Local energies of the spin-(½, 1, ½) Ising trimerized chain with single-ion anisotropy and a field along x

Each cell n ∈ ℤ has spins aₙ, bₙ and cₙ of lengths ½, 1 and ½ (ħ = 1), and

H = Σₙ [−aᶻₙbᶻₙ − bᶻₙcᶻₙ + 1.5 cᶻₙaᶻₙ₊₁ + (bᶻₙ)² − 0.75 (aˣₙ + bˣₙ + cˣₙ)].

Bound the ground-state energy per cell, e, by Barta's inequality with Jastrow functions.

Bounds are rounded outwards (lower ones down, upper ones and ⟨H⟩ up). Gaps come from the printed bounds.

No off-diagonal element in the z basis is positive. The ground state is then nonnegative, so for any ψ > 0, e is an average of the local energy Hψ/ψ per cell over configurations, and at least its minimum. For spins of length s and z component m, put ψ = φ Π √binomial(2s, s + m). A step from m to m ± 1 then contributes s ∓ m in place of a square root. A pattern lists the sites in the order a₁, b₁, c₁, a₂, … and repeats. In patterns, +, 0 and − are m = 1, 0 and −1.

For φ = 1 the local energy is −1.125 on ↑+↑, −0.875 on ↑+↓, −1.875 on ↑0↓ and 0.875 on ↑−↑, and a search of all patterns finds nothing lower than −1.875.

For φ = Πₙ u^(2 (aᶻₙbᶻₙ + bᶻₙcᶻₙ)) v^((bᶻₙ)²) w^(2 cᶻₙaᶻₙ₊₁), lowering aᶻₙ multiplies φ by u^(−2bᶻₙ) w^(−2cᶻₙ₋₁); lowering bᶻₙ, by u^(−2aᶻₙ − 2cᶻₙ) v^(−2bᶻₙ + 1); lowering cᶻₙ, by u^(−2bᶻₙ) w^(−2aᶻₙ₊₁) (with the values before the move).

pattern | local energy | at u = 5/4, v = 2/3, w = 5/8
↑+↑ | 0.375 − 0.75(u⁻²v⁻¹ + u⁻²w⁻¹) | −1.1130
↑+↓ | 0.625 − 0.375(u⁻²w + u²w) − 0.75v⁻¹ | −1.0162
↑0↑ | 0.375 − 0.375(u⁻²v + u²v) − 0.75w⁻¹ | −1.3756
↑0↓ | −0.375 − 0.75(w + v) | −1.3438
↑−↑ | 2.375 − 0.75(u²v⁻¹ + u²w⁻¹) | −1.2578
↑+↑↓−↓ | −0.375 − 0.75(u⁻²v⁻¹ + u⁻²w) | −1.3950
↑0↑↓0↓ | −0.375 − 0.375(u⁻²v + u²v) − 0.75w | −1.3944

Each piece of the local energy depends on at most three consecutive spins, so a configuration is a path through overlapping words, and the lowest is a cycle. The table shows a few, including the lowest from a search of them all, the pattern ↑+↑↓−↓, so e ≥ −1.395.

A matrix-product state of bond dimension 16 gives e ≤ −1.3072. Each row below optimizes one factor for every product of z components of its type and of even degree. Distances count places in the order above. The factors printed above were simplified, so a row of the same type can do better. A gap is the distance to −1.3072 as a fraction of that bound's depth below the infinite-temperature energy of 2/3.

products | factors | e ≥ | gap | some lowest patterns | ⟨H⟩ in ψ | time
one site | 1 | −1.875 | 29% | ↑0↓, ↑+↑↓−↓ | −0.99999 | 0.01 s
pairs, distance ≤ 1 | 4 | −1.385 | 3.9% | ↑−↑, ↓0↓, ↑+↑↓−↓ | −1.2979 | 0.01 s
pairs, distance ≤ 2 | 7 | −1.343 | 1.8% | ↑+↑↓−↓, ↑+↓↓−↑, ↑0↑↓0↓ | −1.3057 | 0.03 s
pairs, distance ≤ 3 | 10 | −1.328 | 1.1% | ↓0↑, ↑+↑↑−↑, ↑+↑↓+↓ | −1.30655 | 0.03 s
pairs, distance ≤ 4 | 13 | −1.326 | 0.95% | ↓0↑, ↑+↑↓0↑, ↑+↑↓0↓ | −1.30656 | 0.1 s
pairs, distance ≤ 5 | 16 | −1.325 | 0.90% | ↑0↓, ↑−↑, ↓0↑ | not computed | 0.7 s
degree ≤ 4, distance ≤ 2 | 10 | −1.343 | 1.8% | ↑+↑↓−↓, ↑+↓↓−↑, ↑0↑↓0↓ | −1.3049 | 0.04 s
degree ≤ 4, distance ≤ 3 | 23 | −1.319 | 0.60% | ↓+↓, ↑+↑↓0↓, ↑+↑↓−↓ | −1.30704 | 0.2 s

So local energies and that state give −1.319 ≤ e ≤ −1.3072. The lower bound comes from the optimized factors of the row “degree ≤ 4, distance ≤ 3”, by a separate certificate that is not printed. For comparison, locally translation-invariant density matrices on six spins give e ≥ −1.3105 (0.3 s), a gap of 0.0033, which is 3.6 times narrower than the 0.0118 of local energies. Altogether, with those density matrices, −1.3105 ≤ e ≤ −1.3072.